Stacking of close-packed layers, with J₁, J₂, J₃, J₄ and K

An infinite stack of close-packed layers has each layer in position A, B or C, unlike the one below. Let σᵢ = +1 if the step to layer i is A→B, B→C or C→A, and −1 otherwise. The energy is the sum over i of w = −J₁σᵢ₋₁σᵢ − J₂σᵢ₋₂σᵢ − J₃σᵢ₋₃σᵢ − J₄σᵢ₋₄σᵢ − Kσᵢ₋₄σᵢ₋₃σᵢ₋₁σᵢ. Bound the least energy per layer, E₀, over all sequences, for (J₁, J₂, J₃, J₄, K) = (−1, 1, 1, −2, −2), (−1, 2, −1, −2, −1) and (−2, −1, −2, −1, 2).

Call a layer h if its two neighbours have the same position, and c otherwise. Then σ changes sign exactly at the h layers, so the letters fix every term. A sequence is a walk v → v′ on 8 states, the last three symbols, and w(x) is the cost of appending x. For any function u, u(v′) − u(v) telescopes, so E₀ ≥ min [w + u(v′) − u(v)] over all steps. Any cycle's mean cost is an upper bound, and the best u reaches the minimum mean cycle.

For (−1, 1, 1, −2, −2), no step is cheaper than appending h to chh, so E₀ ≥ −1 − 1 + 1 − 2 − 2 = −5. Howard's policy iteration chooses one step p from each state, at first the cheapest. It keeps the best cycle, reroutes the states that miss it, and solves u(v) = w − (cycle mean) + u(v′) along p. The next round takes the steps of least w + u(v′). The table gives each round's p, after rerouting, and its u.

v | w(c) | w(h) | p₁ | u₁
ccc | 3 | −3 | h | 0
cch | 3 | −3 | h | 0
chc | 1 | −1 | h | 2
chh | 5 | −5 | h | 0
hcc | −5 | 5 | c | −2
hch | 3 | −3 | h | 0
hhc | 1 | −1 | h | 2
hhh | −3 | 3 | c | 2

Round 1: repeating (hchh) = 8H gives E₀ ≤ −3. Take u = u₁. Then no excess Δ = w + u(v′) − u(v) + 3 is negative:

v | u | Δ(c) | Δ(h)
ccc | 0 | 6 | 0
cch | 0 | 8 | 0
chc | 2 | 0 | 0
chh | 0 | 10 | 0
hcc | −2 | 0 | 10
hch | 0 | 8 | 0
hhc | 2 | 0 | 0
hhh | 2 | 0 | 6

Δ vanishes along hhh → hhc → hch → chh → hhh, which repeats (chhh), the polytype 8H with layers ABCBCBAB, so E₀ = (J₁ − J₃ + 2J₄)/2 = −3. Other cycles, such as (ccchhh) = 12H, have no excess either. In all, 8 steps on 7 states lie on such cycles. The largest eigenvalue of their adjacency matrix is the root 1.1510 of x⁶ − x² − 1, whose logarithm, 0.141, is the residual entropy per layer. Now vary J₃ alone. As E₀ is concave, certificates at the crossings and limits (not shown) prove the whole table.

a ground state | E₀ | range
(h) = 2H | 2 + J₃ | J₃ ≤ −7
(ccch) = 8H | (J₃ − 3)/2 | −7 ≤ J₃ ≤ −3
(ccchhh) = 12H | −3 | −3 ≤ J₃ ≤ 1
(chhh) = 8H | (−5 − J₃)/2 | 1 ≤ J₃ ≤ 23/3
(chh) = 9R | (4 − 3J₃)/3 | J₃ ≥ 23/3

For (−1, 2, −1, −2, −1), no step is cheaper than appending h to chh, so E₀ ≥ −1 − 2 − 1 − 2 − 1 = −7.

v | w(c) | w(h) | p₁ | u₁ | p₂ | u₂ | p₃ | u₃
ccc | 3 | −3 | h | −8 | h | 0 | h | 0
cch | 1 | −1 | h | −6 | c | 1 | h | 2/3
chc | −3 | 3 | c | −12 | c | −2 | c | −4/3
chh | 7 | −7 | h | −6 | h | −2 | h | −2/3
hcc | −3 | 3 | c | −10 | c | −1 | c | −2/3
hch | 3 | −3 | h | −8 | h | −3 | h | −4/3
hhc | −1 | 1 | c | −10 | c | 0 | c | 2/3
hhh | 1 | −1 | h | 0 | c | 3 | c | 4

Gaps are relative to the full range of the energy per layer, from the minimum to the maximum mean cycle, 16/3.
Round 1: repeating (h) = 2H gives E₀ ≤ −1. The worst step, hhh → hhc, gives E₀ ≥ 1 − 10 = −9, a gap of 150%.
Round 2: repeating (hccc) = 8H gives E₀ ≤ −2. The worst step, cch → chh, gives E₀ ≥ −1 − 2 − 1 = −4, a gap of 38%.
Round 3: repeating (hhhccc) = 12H gives E₀ ≤ −7/3. Take u = u₃. Then no excess Δ = w + u(v′) − u(v) + 7/3 is negative:

v | u | Δ(c) | Δ(h)
ccc | 0 | 16/3 | 0
cch | 2/3 | 4/3 | 0
chc | −4/3 | 0 | 16/3
chh | −2/3 | 32/3 | 0
hcc | −2/3 | 0 | 20/3
hch | −4/3 | 16/3 | 0
hhc | 2/3 | 0 | 4/3
hhh | 4 | 0 | 4/3

Δ vanishes along hhh → hhc → hcc → ccc → cch → chh → hhh, which repeats (ccchhh), the polytype 12H with layers ABCABABACBAB, so E₀ = (J₄ + 3K − J₂)/3 = −7/3. No other cycle ties. A cheapest fault, …(ccchhh) h (ccchhh)…, pays 4/3 on hhh → hhh. Now vary J₃ alone.

a ground state | E₀ | range
(h) = 2H | J₃ | J₃ ≤ −3
(ccch) = 8H | (J₃ − 3)/2 | −3 ≤ J₃ ≤ −5/3
(ccchhh) = 12H | −7/3 | −5/3 ≤ J₃ ≤ −1/3
(chhh) = 8H | (−5 − J₃)/2 | −1/3 ≤ J₃ ≤ 19/3
(chh) = 9R | (2 − 3J₃)/3 | J₃ ≥ 19/3

For (−2, −1, −2, −1, 2), no step is cheaper than appending h to hcc, so E₀ ≥ −2 − 1 − 2 + 1 − 2 = −6.

v | w(c) | w(h) | p₁ | u₁
ccc | 4 | −4 | h | 0
cch | −4 | 4 | c | 0
chc | −2 | 2 | c | 0
chh | 2 | −2 | c | 12
hcc | 6 | −6 | h | −2
hch | 2 | −2 | c | 6
hhc | 4 | −4 | h | 6
hhh | 4 | −4 | c | 14

Round 1: repeating (cch) = 6H gives E₀ ≤ −4. Take u = u₁. Then no excess Δ = w + u(v′) − u(v) + 4 is negative:

v | u | Δ(c) | Δ(h)
ccc | 0 | 8 | 0
cch | 0 | 0 | 20
chc | 0 | 0 | 12
chh | 12 | 0 | 4
hcc | −2 | 12 | 0
hch | 6 | 0 | 8
hhc | 6 | 0 | 0
hhh | 14 | 0 | 0

Δ vanishes along hhh → hhh, which repeats (h), the polytype 2H with layers AB, so E₀ = J₁ − J₂ + J₃ − J₄ − K = −4. The only other such cycle, (cch) = 6H, shares no state with it, so there is no residual entropy. Now vary J₂ alone.

a ground state | E₀ | range
(ch) = 4H | 3 + J₂ | J₂ ≤ −10
(cch) = 6H | (J₂ − 11)/3 | −10 ≤ J₂ ≤ −1
(h) = 2H | −5 − J₂ | J₂ ≥ −1